A particle in a polyiamond of 30 triangles

·· ▼A ▲B ▼C ▲D ·· ·· ··
▼E ▲F ▼G ▲H ▼I ▲J ·· ··
▲K ▼L ▲M ▼N ▲O ▼P ▲Q ▼R
▼S ▲T ▼U ▲V ▼W ▲X ▼Y ··
▲Z ▼a ·· ▼b ▲c ▼d ·· ··

These equilateral triangles of side 1 are joined along their common edges. Bound the lowest eigenvalue λ₁ of the continuum −∇² with hard walls. How fast do the bounds converge?

Bounds are rounded outwards (lower ones down, upper ones up), and the tabulated levels μ are rounded down. Gaps and errors come from the printed numbers.

The area is 15√3/2, so Faber–Krahn gives λ₁ ≥ 1.398. Along the three lattice directions, chord lengths ℓ are at most (5, 5, 4) in N; (5, 4, 4) in M and U; (4, 4, 4) in L. Each chord costs at least π²/ℓ², |∇ψ|² is 2/3 of the three squared derivatives' sum, and no triangle, listed or not, has a smaller Σ1/ℓ² than the first, so λ₁ ≥ (2π²/3)(1/25 + 1/25 + 1/16) ≥ 0.9376.

Crouzeix–Raviart functions are linear on each triangle and match only at edge midpoints. Their lowest level μ obeys μu = 16u − 4s, where s sums u over the other edges of an edge's two triangles. By Collatz–Wielandt, the largest s/u for any positive u on the 36 inner edges bounds μ from below:

edge | u | s | s/u ≤
AB | 20 | 24 + 48 = 72 | 3.600
BC | 24 | 20 + 48 + 16 = 84 | 3.500
BG | 48 | 20 + 24 + 58 + 72 = 174 | 3.625
CD | 16 | 24 + 34 = 58 | 3.625
DI | 34 | 16 + 65 + 40 = 121 | 3.559
EF | 32 | 58 + 58 = 116 | 3.625
FG | 58 | 48 + 32 + 58 + 72 = 210 | 3.621
FL | 58 | 32 + 58 + 43 + 77 = 210 | 3.621
GH | 72 | 48 + 58 + 65 + 90 = 261 | 3.625
HI | 65 | 34 + 72 + 90 + 40 = 236 | 3.631
HN | 90 | 72 + 65 + 95 + 94 = 326 | 3.623
IJ | 40 | 34 + 65 + 45 = 144 | 3.600
JP | 45 | 40 + 74 + 47 = 161 | 3.578
KL | 43 | 58 + 20 + 77 = 155 | 3.605
KS | 20 | 43 + 29 = 72 | 3.600
LM | 77 | 58 + 43 + 95 + 83 = 279 | 3.624
MN | 95 | 90 + 77 + 83 + 94 = 344 | 3.622
MU | 83 | 77 + 95 + 58 + 70 = 300 | 3.615
NO | 94 | 90 + 95 + 74 + 82 = 341 | 3.628
OP | 74 | 45 + 94 + 82 + 47 = 268 | 3.622
OW | 82 | 94 + 74 + 70 + 59 = 297 | 3.622
PQ | 47 | 45 + 74 + 21 + 28 = 168 | 3.575
QR | 21 | 47 + 28 = 75 | 3.572
QY | 28 | 47 + 21 + 32 = 100 | 3.572
ST | 29 | 20 + 58 + 27 = 105 | 3.621
TU | 58 | 83 + 29 + 27 + 70 = 209 | 3.604
Ta | 27 | 29 + 58 + 8 = 95 | 3.519
UV | 70 | 83 + 58 + 70 + 43 = 254 | 3.629
VW | 70 | 82 + 70 + 43 + 59 = 254 | 3.629
Vb | 43 | 70 + 70 + 16 = 156 | 3.628
WX | 59 | 82 + 70 + 32 + 29 = 213 | 3.611
XY | 32 | 28 + 59 + 29 = 116 | 3.625
Xd | 29 | 59 + 32 + 13 = 104 | 3.587
Za | 8 | 27 | 3.375
bc | 16 | 43 + 13 = 56 | 3.500
cd | 13 | 29 + 16 = 45 | 3.462

So μ ≥ 16 − 4×236/65 = 96/65, from HI. Liu's bound 1/λ₁ ≤ 1/μ + (0.1893h)² allows for what such functions miss on triangles of side h. With h = 1 it gives λ₁ ≥ 1.402. From above, take a continuous piecewise linear ψ with these values on the lattice with h = 1/2, where dots lie on the wall:

     ·   ·   ·   ·   ·
       ·   2   4   4   ·
 ·   ·   ·   7   9   6   ·
   ·   3   9  13  13   8   ·
     ·   9  15  18  15   9   ·   ·   ·
   ·   7  14  19  19  15   8   3   ·
 ·   4  10  15  18  17  12   6   ·
   ·   5   8  12  14  12   7   ·
     ·   2   ·   7   8   6   ·
   ·   0   ·   ·   4   3   ·
 ·   ·   ·       ·   ·   ·

With Σψ² = 4829 and Σψψ′ = 12865 over neighbouring pairs, λ₁ ≤ 32(14487 − 12865)/(14487 + 12865) ≤ 1.898. On finer meshes, the same two methods give:

h | edges | μ | lower | upper | gap/upper | time
1/2 | 162 | 1.6710 | 1.6463 | 1.8863 | 13% | 20 ms
1/4 | 684 | 1.724658 | 1.71802 | 1.80319 | 4.7% | 30 ms
1/8 | 2808 | 1.745579 | 1.74387 | 1.77564 | 1.8% | 80 ms
1/16 | 11376 | 1.753856 | 1.75342 | 1.76579 | 0.70% | 0.9 s (also bounding λ₂ to λ₅)

Given λ₂ ≥ 3.89 from the last mesh, Lehmann–Goerisch with 2497 quartic functions narrows this to 1.759535 ≤ λ₁ ≤ 1.759584.

Against λ₁ ≈ 1.75956, halving h divides the lower bound's error by 2.73, 2.65 and 2.56 in turn, and the upper bound's by 2.90, 2.71 and 2.58. The widest corners are 300°, where ψ grows as r^(3/5), so the factor should tend to 2^(6/5) = 2.30 rather than 4.